Bounds on the charge gap of a seven-site cluster with 14 bonds in the Hubbard model

The seven sites have one orbital each, and the 14 bonds are 1–2–…–7, 1–4, 1–5, 1–6, 2–6, 2–7, 3–5, 3–6 and 4–6. The Hamiltonian is H = −t Σ hᵢⱼ + U Σ nᵢ↑nᵢ↓, where hᵢⱼ = Σσ (c†ᵢσ cⱼσ + h.c.) hops along a bond. Here t = 1 and U = 12, so energies are in units of t.

E(N) is the lowest energy of this finite lattice model with N electrons and any spin. We bound Δ = E(8) + E(6) − 2E(7).

Bounds are rounded outwards (lower ones down, upper ones up). Differences and percentages come from the printed numbers.

The one-electron levels are −4.2289, −1.0994, 0, 0.4846, 1, 1.5439 and 2.2998, so seven free electrons leave an open shell, with one in the orbital at 0.4846. Site by site, the frontier orbital is (0.30, 0.56, 0.30, −0.21, −0.21, −0.27, −0.59) at 0.4846.

energy | N = 6 | N = 7 | N = 8 | second difference
free electrons | −10.6566 | −10.1720 | −9.6874 | 0.0000
least interaction energy | 0 | 0 | 12 | 12
best determinant found (upper bounds) | −3.774 | −1.643 | 7.633 | 7.145
Lanczos vector (upper bounds) | −4.773 | −2.058 | 7.398 | 6.741

The Lanczos vectors have spins 0, 1/2 and 1. To prove Δ > 0, lower bounds on E(6) and E(8) must add up to more than 2×(−2.058) = −4.116. For each N we minimize ⟨H⟩ over moments for which ⟨A†B⟩ is a positive semidefinite matrix and ⟨A†(Σnᵢ − N)⟩ = 0, averaging over the four permutations of the sites that preserve H, and verify the dual solution in interval arithmetic. For N = 7 every multiplet has a member with total Sᶻ = ½, so that is fixed too. Rung 0 draws A and B from 1, cᵢσ, nᵢ, nᵢ↑nᵢ↓, cᵢ↑cᵢ↓ and the spins Sᵢ, and each later rung adds a family, all together with adjoints, spin-rotated images and i ↔ j.

rung | added | most moments | seconds | E(6) ≥ | E(7) ≥ | E(8) ≥ | Δ ≥ | Δ ≤
0 | – | 165 | 0.1 | −10.314 | −9.199 | 2.844 | −3.354 | 21.023
1 | nᵢ↓cᵢ↑ on the 7 sites | 233 | 0.1 | −6.388 | −3.504 | 5.562 | 3.290 | 9.633
2 | Sᶻᵢcⱼ↑ + S⁻ᵢcⱼ↓ on the 14 bonds | 702 | 0.6 | −5.344 | −2.334 | 6.833 | 5.605 | 7.293
3 | Sᶻᵢcₖ↑ + S⁻ᵢcₖ↓ on the 7 pairs i, k two bonds apart | 1071 | 1.2 | −5.105 | −2.159 | 6.967 | 5.978 | 6.943
4 | c†c and cc on all 21 pairs (the D, Q and G conditions) | 1485 | 3.2 | −5.025 | −2.149 | 7.006 | 6.097 | 6.923
5 | nᵢcⱼ↑ on the 14 bonds | 2096 | 8.2 | −4.993 | −2.138 | 7.046 | 6.169 | 6.901
6 | Sᵢ×Sⱼ on the 14 bonds | 2301 | 12 | −4.993 | −2.137 | 7.046 | 6.169 | 6.899
7 | S⁺ᵢcⱼ↓ on the 14 bonds | 2808 | 40 | −4.992 | −2.128 | 7.049 | 6.173 | 6.881

Rung 1 is the first to prove Δ > 0. By the last, seven electrons are favoured over both 6 and 8 for every chemical potential between −2.058 + 4.992 = 2.934 and 7.049 + 2.058 = 9.107. Rung 3 shows that the determinants' 7.145 is too high. The last brackets on the three energies are 0.219, 0.070 and 0.349 wide, which makes that on Δ 0.708 wide, or 11% of the trial states' |Δ|.

Rung 7 gives these bounds when it is told less about the sector.

rung 7 with | E(6) ≥ | E(7) ≥ | E(8) ≥ | Δ ≥ | Δ ≤
no condition on Sᶻ | −4.992 | −2.186 | 7.049 | 6.173 | 6.997
only ⟨Σnᵢ⟩ = N | −4.995 | −2.186 | 7.046 | 6.167 | 6.997

These are some of the last rung's uncertified moments, with the symmetry-averaged trial states' in brackets.

moment | N = 6 | N = 7 | N = 8
⟨n₁⟩ | 0.892 (0.889) | 0.996 (0.993) | 1.138 (1.127)
⟨n₂⟩ | 0.824 (0.833) | 1.000 (1.002) | 1.131 (1.112)
⟨n₄⟩ | 0.905 (0.954) | 1.001 (1.003) | 1.161 (1.190)
⟨n₆⟩ | 0.682 (0.591) | 1.008 (1.008) | 1.188 (1.183)
⟨n₇⟩ | 0.902 (0.891) | 0.998 (0.998) | 1.084 (1.070)
Σ⟨nᵢ↑nᵢ↓⟩ | 0.129 (0.126) | 0.161 (0.147) | 1.058 (1.061)

Around other electron numbers, rung 6 gives:

N | E(N) ≥ | E(N) ≤ | Δ ≥ | trial Δ | Δ ≤
3 | −8.121 | −8.120 | – | – | –
4 | −7.764 | −7.724 | 0.377 | 0.431 | 0.511
5 | −6.950 | −6.897 | 1.037 | 1.297 | 1.403
6 | −4.993 | −4.773 | 0.459 | 0.591 | 1.031
7 | −2.137 | −2.058 | 6.169 | 6.741 | 6.899
8 | 7.046 | 7.398 | 1.107 | 1.363 | 2.067
9 | 18.040 | 18.217 | 0.590 | 1.018 | 1.372
10 | 29.978 | 30.054 | 0.660 | 0.838 | 0.990
11 | 42.728 | 42.729 | – | – | –